Bounds on the magnetization curve of the spin-1/2 Heisenberg antiferromagnet on the line graph of the Cairo pentagonal lattice, J = (1, 1, 1, 1)

Spins 1/2 sit on the infinite line graph of the Cairo pentagonal lattice (a site on each of its bonds, with two sites joined if those bonds meet). Its 2D cell has ten sites (A1 to A8, B1, B2), and B2(−1,0) is B2 shifted by (−1,0) cells. Each cell's 24 bonds form four symmetry classes:
class 1, J₁ = 1: A1–A5, A1–A8, A2–A3, A2–A6, A3–A4, A4–A6, A5–A7, A7–A8 (making squares)
class 2, J₂ = 1: A1–A7, A2–A4, A3–A6, A5–A8 (making dimers)
class 3, J₃ = 1: A1–B1, A2–B1, A3–B2(−1,0), A4–B1(0,−1), A5–B2, A6–B2, A7–B1(1,0), A8–B2(0,1) (making four-arm stars)
class 4, J₄ = 1: A1–A2, A3–A5(−1,0), A4–A7(−1,−1), A6–A8(0,−1) (making dimers)
H = Σ J Sᵢ·Sⱼ − h Σ Sᶻᵢ counts each bond once, with ħ = 1. Bound the ground-state energy per site e at every h ≥ 0, and the field h* at which all spins become polarized.

Decimal bounds and ranges are rounded outwards (lower ends down, upper ends up). Gaps come from the rounded bounds.

Let c₁, c₂, c₃, c₄ be the mean of ⟨S·S⟩ over each class, and m that of ⟨Sᶻ⟩, which by site letter is m = (4/5)m(A) + (1/5)m(B). Then e = (4/5)c₁ + (2/5)c₂ + (4/5)c₃ + (2/5)c₄ − hm. A piece with total spin T has Tᶻ ≤ T, so any rising line under its levels, plotted against T, is an operator inequality in Tᶻ. Averaged over the piece's symmetry copies, it holds for these means in any state. S₁, S₂, … are a piece's spins as listed, and a sum of spins shares its letter with its quantum number.

The bond A1–A5 has levels −3/4, 1/4 at T = 0, 1, so c₁ ≥ max[−3/4, 2m(A) − 3/4].
The bond A1–A7 likewise gives c₂ ≥ max[−3/4, 2m(A) − 3/4].
The bond A1–B1 likewise gives c₃ ≥ max[−3/4, m(A) + m(B) − 3/4].
The bond A1–A2 likewise gives c₄ ≥ max[−3/4, 2m(A) − 3/4].
(a) On the bow tie {A1, A2, B1, A5, A8}, K = S₂+S₃, L = S₄+S₅, M = K+L and T = S₁+M give S₁·M + S₄·S₅ + S₂·S₃ = (1/2)T(T+1) − (1/2)M(M+1) + (1/2)L(L+1) + (1/2)K(K+1) − 15/8. Its lowest level for each T is −3/2, −1, 3/2 at T = 1/2, 3/2, 5/2, and Tᶻ averages to 4m(A) + m(B). So
  2c₁ + c₂ + 2c₃ + c₄ ≥ max[−3/2, 2m(A) + (1/2)m(B) − 7/4, 10m(A) + (5/2)m(B) − 19/4].
(b) On the triangle {A1, A7, A8}, T = S₁+S₂+S₃ gives S₁·S₂ + S₁·S₃ + S₂·S₃ = (1/2)T(T+1) − 9/8. Its lowest level for each T is −3/4, 3/4 at T = 1/2, 3/2, and Tᶻ averages to 3m(A). So
  2c₁ + c₂ ≥ max[−3/4, (9/2)m(A) − 3/2].
(c) The triangle {A1, A2, B1} has the levels of (b), and Tᶻ averages to 2m(A) + m(B). So
  2c₃ + c₄ ≥ max[−3/4, 3m(A) + (3/2)m(B) − 3/2].

Minimizing e under these, with c₁ ≤ 1/4, c₂ ≤ 1/4, c₃ ≤ 1/4, c₄ ≤ 1/4, |m(A)| ≤ 1/2 and |m(B)| ≤ 1/2, gives a broken line:
h | optimal c₁, c₂, c₃, c₄ | optimal m(A), m(B) | e ≥
0 to 1 | 0, −3/4, 0, −3/4 | 0, 1/2 | −3/5 − (1/10)h
1 to 3 | −1/6, −5/12, −1/24, −5/12 | 1/6, 1/3 | −1/2 − (1/5)h
3 to 15/4 | −1/6, −5/12, 1/12, −5/12 | 1/6, 1/2 | −2/5 − (7/30)h
above 15/4 | 1/4, 1/4, 1/4, 1/4 | 1/2, 1/2 | 3/5 − (1/2)h
As e is concave in h, and its slope is at least −1/2, only the corners need proof, each by a positive combination of the inequalities:
  h = 0: e = (2/5)(2c₁ + c₂ + 2c₃ + c₄) ≥ −3/5
  h = 1: e = (1/5)(4c₁ + 2c₂ + 4c₃ + 2c₄ − 4m(A) − m(B)) ≥ −7/10
  h = 3: e = (2/15)(2c₁ + c₂) + (2/15)(4c₁ + 2c₂ − 9m(A)) + (1/5)(4c₃ + 2c₄ − 6m(A) − 3m(B)) ≥ −1/10 − 2/5 − 3/5 = −11/10
  h = 15/4: e = (3/20)(−m(B)) + (1/5)(4c₁ + 2c₂ − 9m(A)) + (1/5)(4c₃ + 2c₄ − 6m(A) − 3m(B)) ≥ −3/40 − 3/5 − 3/5 = −51/40

Trial states give upper bounds. In the cone state the spins have azimuth 0° at A1, 120° at A2, 180° at A3, 0° at A4, 300° at A5, 300° at A6, 120° at A7, 180° at A8, 240° at B1, 60° at B2 in every cell, and one polar angle θ. So e ≤ −(1/4) sin²θ + (3/5) cos²θ − (1/2)h cos θ, which is least at cos θ = (5/17)h, up to 1.
State 1 has each class-2 bond at its lowest level with T = Tᶻ = 0, and the other spins up: c₁ = 0, c₂ = −3/4, c₃ = 0, c₄ = 0 and m = 1/10, so e ≤ −3/10 − (1/10)h.
State 2 has all spins up: c₁ = 1/4, c₂ = 1/4, c₃ = 1/4, c₄ = 1/4 and m = 1/2, so e ≤ 3/5 − (1/2)h.

The pieces are added one at a time below. Gaps are relative to 0.300, the size of the trial energy at h = 0. The last column is what the inequalities allow once e is at most the trial energy, before that is rounded.
h | e ≥ from bonds | with (a) | with (b) | with (c) | e ≤ | gap | m over its saturated value
0 | −1.800 | −0.600 | −0.600 | −0.600 | −0.300 (state 1) | 100% | ≤ 0.52
1 | −1.800 | −0.700 | −0.700 | −0.700 | −0.400 (state 1) | 100% | ≤ 0.64
2 | −1.800 | −1.000 | −0.954 | −0.900 | −0.544 (cone) | 119% | ≤ 0.84
3 | −1.800 | −1.300 | −1.208 | −1.100 | −0.911 (cone) | 63% | 0.21 to 0.97

Above h = 15/4 the lower bound equals the polarized state's energy, so h* ≤ 15/4. The cone is lower than that state up to h = 17/5. Small tilts εu, with u = 1, −1, 0, 0, 0, 1, 0, −1, 0, 0 on A1, A2, A3, A4, A5, A6, A7, A8, B1, B2, do better. As Σ(uᵢ − uⱼ)² is 12, 4, 4 and 8 by class, they change a cell's energy by ε²/2 times hΣSᵢuᵢ² − ΣJSᵢSⱼ(uᵢ − uⱼ)² = 2h − 7, which is negative for h < 7/2. So 3.500 ≤ h* ≤ 3.750.